Moment bounds for a linear bridge between formally t₂g³ and t₂g⁴ ions

The cluster has eight orbitals and 11 electrons, with model parameters in eV:
- ions A and B: orbitals xz, yz and xy at ε = −14; U = 6, J = 1
- ligand L: orbitals x and y at ε = 0; no interaction
Each atom has Σ εᵢnᵢ + U Σ nᵢ↑nᵢ↓, plus Kanamori's (U − 5J/2)nᵢnⱼ − 2J Sᵢ·Sⱼ + J(c†ᵢ↑c†ᵢ↓cⱼ↓cⱼ↑ + h.c.) for each pair of its orbitals. The hopping −t Σσ (c†ᵢσ cⱼσ + h.c.) has t = 0.7 for A(xz)–L(x), A(yz)–L(y), B(xz)–L(x) and B(yz)–L(y).

E(S) is this finite model's lowest energy with total spin S, measured from −66 eV, the rounded minimum without hopping. Do high-degree operators on single atoms or bilinears between atoms give the better lower bound?

Bounds are rounded outwards (lower ones down, upper ones up, after a tiny safety margin that can shift even round values). Gaps and percentages come from the printed numbers.

Writing n(s) for n electrons with spin s, the interacting atoms have these lowest energies at and near their fillings:
- A and B: 2(0) at −23; 2(1) at −25; 3(1/2) at −30; 3(3/2) at −33; 4(0) at −31; 4(1) at −33; 5(1/2) at −30

Without hopping, a lowest state has 3(3/2) on A, 4(0) on L and 4(1) on B, at −33 − 33. With it, numerical eigenvectors give E(1/2) ≤ −1.5720, E(3/2) ≤ −1.4998 and E(5/2) ≤ −1.4725. For certified lower bounds we minimize ⟨H⟩ over symmetric moments that make ⟨X†Y⟩ positive semidefinite for X and Y in one list for the whole cluster, in a state annihilated by Σnᵢ − 11, by the total Sᶻ − S and S⁺, and by operators that lead to an impossible sector. The list always has 1, c, c† and the bilinears within each atom.

One route adds the bilinears between atoms, which gives the D, Q and G conditions. The other makes each interacting atom's density matrix positive, and adds the spin-½ parts of its cubic operators c†cc and quintic ones c†c†ccc, with adjoints, in which just one orbital, a hopping one, appears an odd number of times. For example, with A's orbitals numbered in order, the commutator of c₁↑ with that atom's energy is −14c₁↑ + 6n₁↓c₁↑ + 3n₂↑c₁↑ + 4n₂↓c₁↑ − S⁻₂c₁↓ + c†₁↓c₂↓c₂↑ + 3n₃↑c₁↑ + 4n₃↓c₁↑ − S⁻₃c₁↓ + c†₁↓c₃↓c₃↑. Spin dressing adds Sᶻc↑ + S⁻c↓, with an ion's spin and another atom's hopping electron.

constraints | moments for each S | seconds | E(1/2) ≥ | E(3/2) ≥ | E(5/2) ≥ | gap/|E(1/2)|
atomic density matrices | 132, 132, 132 | 0.7 | −3.430 | −2.801 | −1.980 | 118%
those + cubic | 216, 216, 216 | 1.4 | −2.325 | −2.125 | −1.655 | 48%
those + cubic + quintic | 938, 938, 938 | 30 | −2.069 | −1.964 | −1.655 | 32%
DQG | 208, 208, 208 | 1.0 | −1.911 | −1.802 | −1.4944 | 22%
DQG + atomic density matrices | 246, 246, 246 | 2.6 | −1.899 | −1.765 | −1.4944 | 21%
both routes | 1024, 1024, 1024 | 39 | −1.867 | −1.711 | −1.4863 | 19%
both + spin dressing | 1209, 1209, 1209 | 56 | −1.750 | −1.678 | −1.4839 | 11%

For the doublet, which hopping takes down to −1.57 eV, the atomic route leaves 1.5 times the gap that DQG does. The trial states put the quartet 72.2 meV above the doublet, but the best bracket on E(3/2) is 178.2 meV wide, so the table doesn't prove that order. These are some uncertified optimal moments for S = 1/2, each rounded on its own, where a hop is Σσ (c†c + h.c.).

mean of | first row | with cubic | DQG | last row | trial state, symmetrized
electrons in A(xz) | 1.174 | 1.214 | 1.228 | 1.331 | 1.194
electrons in A(xy) | 1.651 | 1.486 | 1.373 | 1.213 | 1.499
electrons in L(x) | 1.500 | 1.585 | 1.672 | 1.626 | 1.613
spin squared on A | 2.000 | 2.132 | 2.288 | 2.211 | 2.196
hop A(xz)–L(x) | 1.225 | 0.879 | 0.735 | 0.774 | 0.759
spin product of A and B | −1.250 | −1.480 | −1.744 | −1.770 | −1.741

Scaling every hopping changes the comparison as follows.

S | factor | E(S) ≤ | with cubic | gap | DQG | gap
1/2 | 0.25 | −0.2931 | −0.566 | 93% | −0.827 | 182%
1/2 | 0.5 | −0.6435 | −1.141 | 77% | −1.057 | 64%
1/2 | 2 | −4.1566 | −5.093 | 23% | −4.410 | 6.1%
1/2 | 4 | −10.9214 | −11.854 | 8.5% | −11.095 | 1.6%
3/2 | 0.25 | −0.3090 | −0.516 | 67% | −0.826 | 167%
3/2 | 0.5 | −0.6632 | −1.037 | 56% | −1.045 | 58%
3/2 | 2 | −3.7017 | −4.600 | 24% | −3.935 | 6.3%
3/2 | 4 | −8.9830 | −10.159 | 13% | −9.157 | 1.9%
5/2 | 0.25 | −0.3225 | −0.3791 | 18% | −0.3304 | 2.4%
5/2 | 0.5 | −0.6798 | −0.791 | 16% | −0.6939 | 2.1%
5/2 | 2 | −3.2367 | −3.488 | 7.8% | −3.2612 | 0.76%
5/2 | 4 | −7.0245 | −7.329 | 4.3% | −7.0437 | 0.27%